Weighted Anderson clusters for the spin-1 Heisenberg dimerized J₁–J₂ chain

Each cell n ∈ ℤ has spins aₙ and bₙ of length 1 (ħ = 1), and

H = Σₙ [−aₙ·bₙ + 0.75 bₙ·aₙ₊₁ + aₙ·aₙ₊₁ + bₙ·bₙ₊₁].

Bound the ground-state energy per cell, e, by sharing each coupling among its copies in a finite cluster, equally and then optimally.

Gaps and percentage ranges come from the printed, rounded bounds, and the ranges are rounded outwards (lower ends down, upper ends up).

If the translates of K add up to H, then e is at least K's lowest level. All bounds are verified and rounded outwards. On the consecutive sites a₁, b₁, a₂, b₂ (written a₁…b₂), equal shares give

K = −(1/2) (a₁·b₁ + a₂·b₂) + (3/4) b₁·a₂ + a₁·a₂ + b₁·b₂.

For total spin 0, with a₁ + b₁ of length 0, 1 or 2, the matrix is [[2, −5√3/6, 0], [−5√3/6, −3/8, −5√15/24], [0, −5√15/24, −41/8]]. The sectors of K begin at −5.2664 for total spin 0 (3 multiplets), −4.644 for 1 (6), −3.302 for 2 (6), −1.177 for 3 (3) and 1.75 for 4 (1). The lowest is a root of 32λ³ + 112λ² − 378λ − 423. So e ≥ −5.267.

On a₁…b₃, equal shares give

K = −(1/3) (a₁·b₁ + a₂·b₂ + a₃·b₃) + (3/8) (b₁·a₂ + b₂·a₃) + (1/2) (a₁·a₂ + a₂·a₃ + b₁·b₂ + b₂·b₃).

The lowest sectors of K begin at −3.377 for total spin 0 (15 multiplets), −3.987 for 1 (36), −4.5655 for 2 (40) and −3.511 for 3 (29). So e ≥ −4.566.

The lowest multiplet has ⟨a₁·b₁⟩ = 0.969, ⟨a₂·b₂⟩ = 0.930 and ⟨a₃·b₃⟩ = 0.969; ⟨a₁·a₂⟩ = −1.37 and ⟨a₂·a₃⟩ = −1.31; ⟨b₁·b₂⟩ = −1.31 and ⟨b₂·b₃⟩ = −1.37. To first order, moving part of a positive coupling to a copy with a higher mean, or of a negative coupling to a copy with a lower mean, raises the level, though the joint optimum need not follow this for every copy. Optimizing and rounding gives

K = 0.3 a₁·b₁ − 1.6 a₂·b₂ + 0.3 a₃·b₃ + 0.375 b₁·a₂ + 0.375 b₂·a₃ + 0.6 a₁·a₂ + 0.4 a₂·a₃ + 0.4 b₁·b₂ + 0.6 b₂·b₃.

The lowest sectors of K begin at −4.451 for total spin 0, −4.519 for 1, −4.5402 for 2 and −3.483 for 3. So e ≥ −4.541. This cluster's −4.540 in the table below uses the shares before rounding.

Matrix-product states of bond dimension χ give e ≤ −4.027 (χ = 2), −4.316 (χ = 4), −4.357 (χ = 8), −4.374 (χ = 16), −4.378 (χ = 32) and −4.379 (χ = 48). For 8 of the 12 clusters tried, picked by their results, the table has the lower bound with equal shares, that level's total spin, and the bound with optimized shares. A gap is the distance to −4.379 as a fraction of |e| ≈ 4.379.

cluster | spins | states | equal shares | total spin | gap | optimized | gap | time
a₁…b₂ | 4 | 81 | −5.267 | 0 | 20% | −5.267 | 20% | 0.01 s
a₁…a₃ | 5 | 243 | −4.815 | 1 | 10% | −4.800 | 9.6% | 0.05 s
a₁…b₃ | 6 | 729 | −4.566 | 2 | 4.3% | −4.540 | 3.7% | 0.05 s
a₁…a₄ | 7 | 2187 | −4.609 | 1 | 5.3% | −4.536 | 3.6% | 0.2 s
a₁…b₄ | 8 | 6561 | −4.602 | 0 | 5.1% | −4.536 | 3.6% | 0.5 s
b₁…a₅ | 8 | 6561 | −4.656 | 0 | 6.3% | −4.533 | 3.5% | 2 s
a₁…a₅ | 9 | 19683 | −4.550 | 1 | 3.9% | −4.484 | 2.4% | 4 s
b₁…b₅ | 9 | 19683 | −4.550 | 1 | 3.9% | −4.484 | 2.4% | 2 s

So −4.484 ≤ e ≤ −4.379. The lower bound comes from the row a₁…a₅, by a separate certificate that is not printed. Optimized, a₁…b₃ already beats the −4.550 of nine spins with equal shares. On a₁…a₄ optimizing gains 0.073. With the rest kept equal, reweighting aₙ·bₙ alone recovers 25% of the unrounded gain; bₙ·aₙ₊₁ alone, 54%; aₙ·aₙ₊₁ and bₙ·bₙ₊₁ alone, 24% (separate gains need not add up).

On b₁…b₅, the rounded shares below, listed from left to right, prove e ≥ −4.493. This cluster's −4.484 in the table above uses the shares before rounding. At the optimum, some state of the lowest level gives all copies of a term one mean. The means are uncertified.

term | copies' means at equal shares | new shares | common mean at the optimum | trial state
aₙ·bₙ | 0.98, 0.95, 0.95, 0.96 | 0.27, −0.66, −0.7, 0.09 | 0.968 | 0.962
bₙ·aₙ₊₁ | −1.40, −1.18, −1.18, −1.26 | 0.05, 0.28, 0.29, 0.13 | −1.247 | −1.238
aₙ·aₙ₊₁ | −1.38, −1.21, −1.39 | 0.32, 0.48, 0.2 | −1.294 | −1.244
bₙ·bₙ₊₁ | −1.42, −1.25, −1.21, −1.40 | 0.12, 0.24, 0.4, 0.24 | −1.286 | −1.244

The classical energy is −3.75, so fluctuations deepen it by 16.7 to 19.6%. Linear spin-wave theory gives −4.3416, above [−4.484, −4.379].

With coupling J on aₙ·aₙ₊₁ and bₙ·bₙ₊₁, the cluster a₁…b₃ has these rounded best shares. The upper bounds use χ ≤ 16.

J | equal-share bound | shares of aₙ·bₙ | bₙ·aₙ₊₁ | aₙ·aₙ₊₁ | bₙ·bₙ₊₁ | e ≥ | e ≤
0.25 | −2.661 | −0.15, −0.7, −0.15 | 0.375, 0.375 | 0.15, 0.1 | 0.1, 0.15 | −2.657 | −2.592
0.5 | −3.267 | 0.215, −1.43, 0.215 | 0.375, 0.375 | 0.365, 0.135 | 0.135, 0.365 | −3.260 | −3.162
1.5 | −5.931 | 0.38, −1.76, 0.38 | 0.375, 0.375 | 0.82, 0.68 | 0.68, 0.82 | −5.874 | −5.635
2 | −7.333 | 0.45, −1.9, 0.45 | 0.375, 0.375 | 1.05, 0.95 | 0.95, 1.05 | −7.244 | −6.926